Anticommutators of three-fermion operators for the Hubbard model on a graph of eight sites and ten bonds

The number of electrons is free. H is the hopping below for each spin, plus U(n↑ − ½)(n↓ − ½) on each site. Enclose the lowest eigenvalue E₀ for
  (a) the hopping (−c₁†c₂ − 3c₁†c₃ − 3c₂†c₄ − 2c₃†c₄ − 2c₃†c₅ − 3c₄†c₆ − 2c₄†c₇ − 2c₅†c₇ − c₆†c₈ − 3c₇†c₈ + h.c.), with U = 8, 8, 8, 24, 24, 8, 8, 8 site by site
  (b) the hopping (−c₁†c₂ − 4c₁†c₃ − c₂†c₄ − c₃†c₄ − c₃†c₅ − c₄†c₆ − c₄†c₇ − c₅†c₇ − c₆†c₈ − 4c₇†c₈ + h.c.), with U = 24, 8, 24, 8, 8, 8, 24, 24 site by site
  (c) the hopping (−3c₁†c₂ − 2c₁†c₃ − 2c₂†c₄ − 3c₃†c₄ − 3c₃†c₅ − 2c₄†c₆ − 3c₄†c₇ − 3c₅†c₇ − 3c₆†c₈ − 2c₇†c₈ + h.c.), with U = 8
  (d) the hopping (−3c₁†c₂ − 3c₁†c₃ − 3c₂†c₄ − 4c₃†c₄ − 3c₃†c₅ − 3c₄†c₆ − 4c₄†c₇ − 3c₅†c₇ − 3c₆†c₈ − 3c₇†c₈ + h.c.), with U = 8, 16, 8, 8, 16, 16, 8, 8 site by site

Bounds are rounded outwards (lower ones down, upper ones up). Percentages come from the rounded numbers as printed.

(a) For the annihilator χ of one site and spin, let ζ = 2n − 1 for the opposite spin there. Let η be (U/8)ζχ plus each neighbour's annihilator times a share of that bond's hopping. Then η†η + ηη† is the number r², the sum of the squared coefficients. With A = rχ + η and B = rχ − η, A†A + BB† = 2r(r + K), where K is the site's shares of the bonds plus half its interaction. So K ≥ −r. Take
  at c₁, η = ζc₁ − (1/2)c₂ − (3/2)c₃, r² = 1 + 1/4 + 9/4 = 7/2
  at c₂, η = ζc₂ − (1/2)c₁ − (1/2)c₄, r² = 1 + 1/4 + 1/4 = 3/2
  at c₃, η = ζc₃ − (3/2)c₁ − (1/2)c₄ − c₅, r² = 1 + 9/4 + 1/4 + 1 = 9/2
  at c₄, η = 3ζc₄ − (5/2)c₂ − (3/2)c₃ − (5/2)c₆ − (3/2)c₇, r² = 9 + 25/4 + 9/4 + 25/4 + 9/4 = 26
  at c₅, η = 3ζc₅ − c₃ − c₇, r² = 9 + 1 + 1 = 11
  at c₆, η = ζc₆ − (1/2)c₄ − (1/2)c₈, r² = 1 + 1/4 + 1/4 = 3/2
  at c₇, η = ζc₇ − (1/2)c₄ − c₅ − (3/2)c₈, r² = 1 + 1/4 + 1 + 9/4 = 9/2
  at c₈, η = ζc₈ − (1/2)c₆ − (3/2)c₇, r² = 1 + 1/4 + 9/4 = 7/2
Each bond's two shares add up to its hopping, so H is the sum of the K over sites and spins, and E₀ ≥ −2(√14/2 + √6/2 + 3√2/2 + √26 + √11 + √6/2 + 3√2/2 + √14/2) = −6√2 − 2√6 − 2√11 − 2√14 − 2√26 ≥ −37.6989.

For an upper bound, use a product of dimers, between which hopping has mean 0. A dimer with hopping t and repulsions U and U′ has the ground-state energy −√(4t² + (U + U′)²/16), and a lone electron has −U/4. Take the dimers 1–3, 2–4 and 7–8, and one electron on each remaining site. Then E₀ ≤ −√(36 + 16) − √(36 + 64) − √(36 + 16) − 6 − 2 = −18 − 4√13 ≤ −32.4222.

Hence −37.6989 ≤ E₀ ≤ −32.4222, a gap of 63% of the trial energy's depth below the level of separate atoms (at −24).

(b) Take
  at c₁, η = 3ζc₁ − c₂ − 2c₃, r² = 9 + 1 + 4 = 14
  at c₂, η = ζc₂ − (1/2)c₄, r² = 1 + 1/4 = 5/4
  at c₃, η = 3ζc₃ − 2c₁ − (1/2)c₄ − c₅, r² = 9 + 4 + 1/4 + 1 = 57/4
  at c₄, η = ζc₄ − (1/2)c₂ − (1/2)c₃ − (1/2)c₆ − (1/2)c₇, r² = 1 + 1/4 + 1/4 + 1/4 + 1/4 = 2
  at c₅, η = ζc₅, r² = 1
  at c₆, η = ζc₆ − (1/2)c₄, r² = 1 + 1/4 = 5/4
  at c₇, η = 3ζc₇ − (1/2)c₄ − c₅ − 2c₈, r² = 9 + 1/4 + 1 + 4 = 57/4
  at c₈, η = 3ζc₈ − c₆ − 2c₇, r² = 9 + 1 + 4 = 14
So E₀ ≥ −2(√14 + √5/2 + √57/2 + √2 + 1 + √5/2 + √57/2 + √14) = −2 − 2√2 − 2√5 − 4√14 − 2√57 ≥ −39.3669.

Take the dimers 1–3, 2–4 and 7–8, and one electron on each remaining site. Then E₀ ≤ −√(64 + 144) − √(4 + 16) − √(64 + 144) − 2 − 2 = −4 − 2√5 − 8√13 ≤ −37.3165.

Hence −39.3669 ≤ E₀ ≤ −37.3165, a gap of 39% of the trial energy's depth below the level of separate atoms (at −32).

(c) Take
  at c₁, η = ζc₁ − (3/2)c₂ − c₃, r² = 1 + 9/4 + 1 = 17/4
  at c₂, η = ζc₂ − (3/2)c₁ − c₄, r² = 1 + 9/4 + 1 = 17/4
  at c₃, η = ζc₃ − c₁ − (3/2)c₄ − (3/2)c₅, r² = 1 + 1 + 9/4 + 9/4 = 13/2
  at c₄, η = ζc₄ − c₂ − (3/2)c₃ − c₆ − (3/2)c₇, r² = 1 + 1 + 9/4 + 1 + 9/4 = 15/2
  at c₅, η = ζc₅ − (3/2)c₃ − (3/2)c₇, r² = 1 + 9/4 + 9/4 = 11/2
  at c₆, η = ζc₆ − c₄ − (3/2)c₈, r² = 1 + 1 + 9/4 = 17/4
  at c₇, η = ζc₇ − (3/2)c₄ − (3/2)c₅ − c₈, r² = 1 + 9/4 + 9/4 + 1 = 13/2
  at c₈, η = ζc₈ − (3/2)c₆ − c₇, r² = 1 + 9/4 + 1 = 17/4
So E₀ ≥ −2(√17/2 + √17/2 + √26/2 + √30/2 + √22/2 + √17/2 + √26/2 + √17/2) = −4√17 − √22 − 2√26 − √30 ≥ −36.8582.

Take the dimers 1–2, 3–5, 4–7 and 6–8. Then E₀ ≤ −√(36 + 16) − √(36 + 16) − √(36 + 16) − √(36 + 16) = −8√13 ≤ −28.8444.

Hence −36.8582 ≤ E₀ ≤ −28.8444, a gap of 62% of the trial energy's depth below the level of separate atoms (at −16).

(d) Take
  at c₁, η = ζc₁ − c₂ − c₃, r² = 1 + 1 + 1 = 3
  at c₂, η = 2ζc₂ − 2c₁ − c₄, r² = 4 + 4 + 1 = 9
  at c₃, η = ζc₃ − 2c₁ − (3/2)c₄ − (3/2)c₅, r² = 1 + 4 + 9/4 + 9/4 = 19/2
  at c₄, η = ζc₄ − 2c₂ − (5/2)c₃ − 2c₆ − (5/2)c₇, r² = 1 + 4 + 25/4 + 4 + 25/4 = 43/2
  at c₅, η = 2ζc₅ − (3/2)c₃ − (3/2)c₇, r² = 4 + 9/4 + 9/4 = 17/2
  at c₆, η = 2ζc₆ − c₄ − 2c₈, r² = 4 + 1 + 4 = 9
  at c₇, η = ζc₇ − (3/2)c₄ − (3/2)c₅ − 2c₈, r² = 1 + 9/4 + 9/4 + 4 = 19/2
  at c₈, η = ζc₈ − c₆ − c₇, r² = 1 + 1 + 1 = 3
So E₀ ≥ −2(√3 + 3 + √38/2 + √86/2 + √34/2 + 3 + √38/2 + √3) = −12 − 4√3 − √34 − 2√38 − √86 ≥ −46.3617.

Take the dimers 1–2, 3–5, 4–7 and 6–8. Then E₀ ≤ −√(36 + 36) − √(36 + 36) − √(64 + 16) − √(36 + 36) = −18√2 − 4√5 ≤ −34.4001.

Hence −46.3617 ≤ E₀ ≤ −34.4001, a gap of 96% of the trial energy's depth below the level of separate atoms (at −22).